A one-particle bond with moving nuclei: (d, p, μ⁻)

With rounded mass ratios and Coulomb forces alone, (d, p, μ⁻) has masses 18, 9 and 1 and charges 1, 1 and −1. In the 3D continuum (ħ = 1),
H = p₁²/36 + p₂²/18 + p₃²/2 + 1/r₁₂ − 1/r₁₃ − 1/r₂₃.
E is the bottom of the spectrum at zero total momentum.

Final and intermediate bounds are rounded outwards (lower ones down, upper ones up) unless uncertified, with their coefficients and those of P rounded in the safe direction. The gap comes from the printed bounds.

1. Trial states. Any state's mean energy bounds E from above. With R = r₁₂, take ψ² = Rⁿ exp(−r₁₃ − r₂₃ − (b − 1)R). Integrating out particle 3 leaves R the weight (3 + 3R + R²)Rⁿ⁺²e^(−bR), and a factor 1/r₁₃ replaces the bracket by 3 + 3R. Below, the integrals are in units of n!/bⁿ⁺¹. By parts, ψ = e^(−F) has ⟨pᵢ²⟩ = ⟨∇ᵢ²F⟩/2. With ⟨1/r₂₃⟩ = ⟨1/r₁₃⟩, that gives ⟨p₃²⟩ = ⟨1/r₁₃⟩ and ⟨p₁²⟩ = ⟨p₂²⟩ = ⟨2/r₁₃ + 2(b − 1)/R − n/R²⟩/4. The kinetic energy is T = (13/24)⟨1/r₁₃⟩ + (2(b − 1)⟨1/R⟩ − n⟨1/R²⟩)/48, and the net attraction is V = 2⟨1/r₁₃⟩ − ⟨1/R⟩. The best dilation gives −V²/(4T). A scan up to n = 24 suggests the last of these:
n = 0, b = 1.07: the norm is 6/1.07² + 18/1.07³ + 24/1.07⁴ ≈ 38.24348, and ⟨1/r₁₃⟩ ≈ (6/1.07² + 18/1.07³)/38.24348 ≈ 0.521239 and ⟨1/R⟩ ≈ (3/1.07 + 6/1.07² + 6/1.07³)/38.24348 ≈ 0.338415.
So T ≤ 0.28333, V ≥ 0.70406 and E ≤ −0.70406²/(4·0.28333) ≤ −0.4373.
n = 2, b = 1.8: the norm is 36/1.8² + 180/1.8³ + 360/1.8⁴ ≈ 76.26886, and ⟨1/r₁₃⟩ ≈ (36/1.8² + 180/1.8³)/76.26886 ≈ 0.550360, ⟨1/R⟩ ≈ (9/1.8 + 36/1.8² + 60/1.8³)/76.26886 ≈ 0.346133 and ⟨1/R²⟩ ≈ (3 + 9/1.8 + 12/1.8²)/76.26886 ≈ 0.153453.
So T ≤ 0.30326, V ≥ 0.75458 and E ≤ −0.75458²/(4·0.30326) ≤ −0.4693.
n = 6, b = 3.2: the norm is 168/3.2² + 1512/3.2³ + 5040/3.2⁴ ≈ 110.614, and ⟨1/r₁₃⟩ ≈ (168/3.2² + 1512/3.2³)/110.614 ≈ 0.56547, ⟨1/R⟩ ≈ (21/3.2 + 168/3.2² + 504/3.2³)/110.614 ≈ 0.34670 and ⟨1/R²⟩ ≈ (3 + 21/3.2 + 56/3.2²)/110.614 ≈ 0.13589.
So T ≤ 0.32110, V ≥ 0.78424 and E ≤ −0.78424²/(4·0.32110) ≤ −0.4788.

2. Fixed nuclei, from below. Dropping p₁² and p₂² can only lower E (Brattsev and Epstein). With r₁ and r₂ for r₁₃ and r₂₃, E is at least the least value of ε + 1/R, where ε is the lowest level of h = −∇²/2 − 1/r₁ − 1/r₂ with centres R apart. Put ξ = (r₁ + r₂)/R, η = (r₂ − r₁)/R, x = η² and ψ = (ξ + c)^σ·e^(−pξ)P(x), with σ = 2R/(2p) − 1. Then hψ/ψ + 2p²/R² = (GP/P − f)/(2r₁r₂), where y = 1/(ξ + c),
f = σ[2pc + σ + 1 − 2(p(c² − 1) + cσ)y + (σ − 1)(c² − 1)y²] and GP = (1 − x)(p²P − 2P′ − 4xP″) + 4xP′.
By Barta's inequality, P > 0 and GP ≥ P·max f prove that h is at least −2p²/R². P comes from the power series, and a polynomial is nonnegative on [0, 1] if its coefficients' running sums are.
R = 1.4, p = 1.14: σ = 2.8/2.28 − 1 ≈ 0.22807, and c = 0.9 gives f ≤ 0.749 + 0.006y + 0.034y² ≤ 0.762 for 0 < y ≤ 1/1.9. P = 1 + 0.26x has GP − 0.762P = 0.0176 + 0.400176x − 0.337896x² ≥ 0. So R²ε ≥ −2.5992.
R = 3.6, p = 2.35: σ = 7.2/4.7 − 1 ≈ 0.53191, and c = 0.9 gives f ≤ 3.065 − 0.034y + 0.048y² ≤ 3.065 for 0 < y ≤ 1/1.9. P = 1 + 1.22x + 0.4x² has GP − 3.065P = 0.0175 − 0.00435x + 2.24555x² − 2.209x³ ≥ 0. So R²ε ≥ −11.045.
R = 8.8, p = 4.89: σ = 17.6/9.78 − 1 ≈ 0.79959, and c = 0.9 gives f ≤ 8.477 + 0.335y + 0.031y² ≤ 8.662 for 0 < y ≤ 1/1.9. P = 1 + 7.625x + 11.51x² + 7.446x³ + 2.697x⁴ + 0.636x⁵ has GP − 8.662P = 0.0001 − 0.0000875x + 0.0188885x² + 0.0239736x³ + 0.0240231x⁴ + 15.1681299x⁵ − 15.2080956x⁶ ≥ 0. So R²ε ≥ −47.8242.

3. Between those distances. R²ε is concave, since in units of R the operator R²h is linear in R. So it lies above its chords, and for U = ε + 1/R:
R ≤ 0.73: the united atom gives R²ε ≥ −2R², and U ≥ −0.631.
0.73 to 1.4: R²ε ≥ 0.605 − 2.289R, so U ≥ 0.605/R² − 1.289/R ≥ −0.687, with the minimum at R ≈ 0.939.
1.4 to 3.6: R²ε ≥ 2.775 − 3.839R, so U ≥ 2.775/R² − 2.839/R ≥ −0.727, with the minimum at R ≈ 1.95.
3.6 to 8.8: R²ε ≥ 14.417 − 7.073R, so U ≥ 14.417/R² − 6.073/R ≥ −0.640, with the minimum at R ≈ 4.75.
R ≥ 8.8: ε rises with R (Lieb and Simon), so U ≥ −47.8242/8.8² ≥ −0.618.
So E ≥ −0.727.

Result: −0.727 ≤ E ≤ −0.4788. The gap is 51.8% of the trial state's total binding, 0.4788. The continuum starts with the atom of particles 1 and 3, at −(18/19)·1²/2 = −9/19. So the system is bound by at least 0.00511, which the states with n = 0 and n = 2 fail to prove. The exact fixed-nucleus curve, which guided each R and p, would give −0.603 as the lower bound (uncertified).